Stability against breakup of charges (+4, −1, −1, −1, −1) of masses (1, 1, 1, 1, 1)

Five point charges move in continuous three-dimensional space, with H = Σ pᵢ²/2mᵢ + Σᵢ<ⱼ qᵢqⱼ/rᵢⱼ and ħ = 1. Particles 1 to 5 have charges +4, −1, −1, −1, −1 and masses 1, 1, 1, 1, 1. E is the bottom of the spectrum, at zero total momentum. No exclusion principle is imposed, as if identical particles were bosons or all had different internal states. Labels such as 12 name groups of particles. Is there a bound state, and by how much?

All bounds are rounded outwards (lower ones down, upper ones up). Percentages come from the printed numbers and, except the first trial function's, are rounded down.

By the HVZ theorem the continuum starts at the lowest breakup into two fragments. A trial energy proves binding only against lower bounds on those. A fragment with no attraction counts as 0, and a pair with attraction −g/r and ν = 1/mᵢ + 1/mⱼ has −g²/(2ν). Triples are bounded below by a verified local energy (Barta) or by their pairs, and quadruples by a splitting into triples. Upper bounds come from Gaussians or from their own breakups. Rounded outwards:
12, 13, 14, 15: g = 4, ν = 2, energy −4
123, 124, 125, 134, 135, 145: [−7.0772, −7.0569], at least 76% below its pair 12
1234, 1235, 1245, 1345: [−9.2261, −9.0849]

The breakups, up to symmetry, are:
fragments | their charges | energy
1234 + 5 | +1, −1 | [−9.2261, −9.0849]
123 + 45 | +2, −2 | [−7.0772, −7.0569]
234 + 15 | −3, +3 | −4
2345 + 1 | −4, +4 | 0
The lowest is 1234 + 5. If the lowest breakup has oppositely charged fragments, their 1/r tail binds them. Here every breakup is of that type. So the system is bound whatever a trial function gives.

A first trial function is exp(−Σ aᵢⱼrᵢⱼ²), with a₁₂ = a₁₃ = a₁₄ = a₁₅ = 0.61 and the rest zero. Its kinetic energy is (3/2)Σaν ≈ (3/2)(4 × 0.61 × 2) ≈ 7.32. Each ⟨1/r⟩ is √(8/(πΩ)), where Ω is the pair's resistance in a network of conductances aᵢⱼ: Ω₁₂ = Ω₁₃ = Ω₁₄ = Ω₁₅ = 1.639, Ω₂₃ = Ω₂₄ = Ω₂₅ = Ω₃₄ = Ω₃₅ = Ω₄₅ = 3.279. The potential energy is −16 × 1.246 + 6 × 0.8813 ≈ −14.65. The total, about −7.33, is 21% short of −9.2261.

Sums of such Gaussians, symmetrized and with every aᵢⱼ locally optimized as a random search adds terms, under a growing cap on their widths, give in ball arithmetic the upper bounds U. Margins are relative, and rounded down.
Gaussians | U | margin below −9.2261 | below −9.0849 (no proof) | seconds
1 | −9.38 | 1.66% | 3.24% | 0.04
4 | −10.10 | 9.47% | 11.1% | 0.3
12 | −10.17 | 10.2% | 11.9% | 1.7
35 | −10.1765 | 10.3% | 12.0% | 6.0
100 | −10.1769 | 10.3% | 12.0% | 22
300 | −10.1770 | 10.3% | 12.0% | 120

U first passes −9.2261 with one Gaussian. The system is bound, by at least 0.950. A separate splitting of H into triples gives E ≥ −10.614, so the binding energy is at most 1.53.

In the last trial state (⟨1/r⟩ is rounded so as to raise the energy, and ⟨r⟩ is uncertified):
pairs | qᵢqⱼ | ⟨1/r⟩ | ⟨r⟩ | ⟨r⟩ of the pair alone
12, 13, 14, 15 | −4 | 1.6644 | 0.947 | 0.750
23, 24, 25, 34, 35, 45 | +1 | 1.0463 | 1.31 | –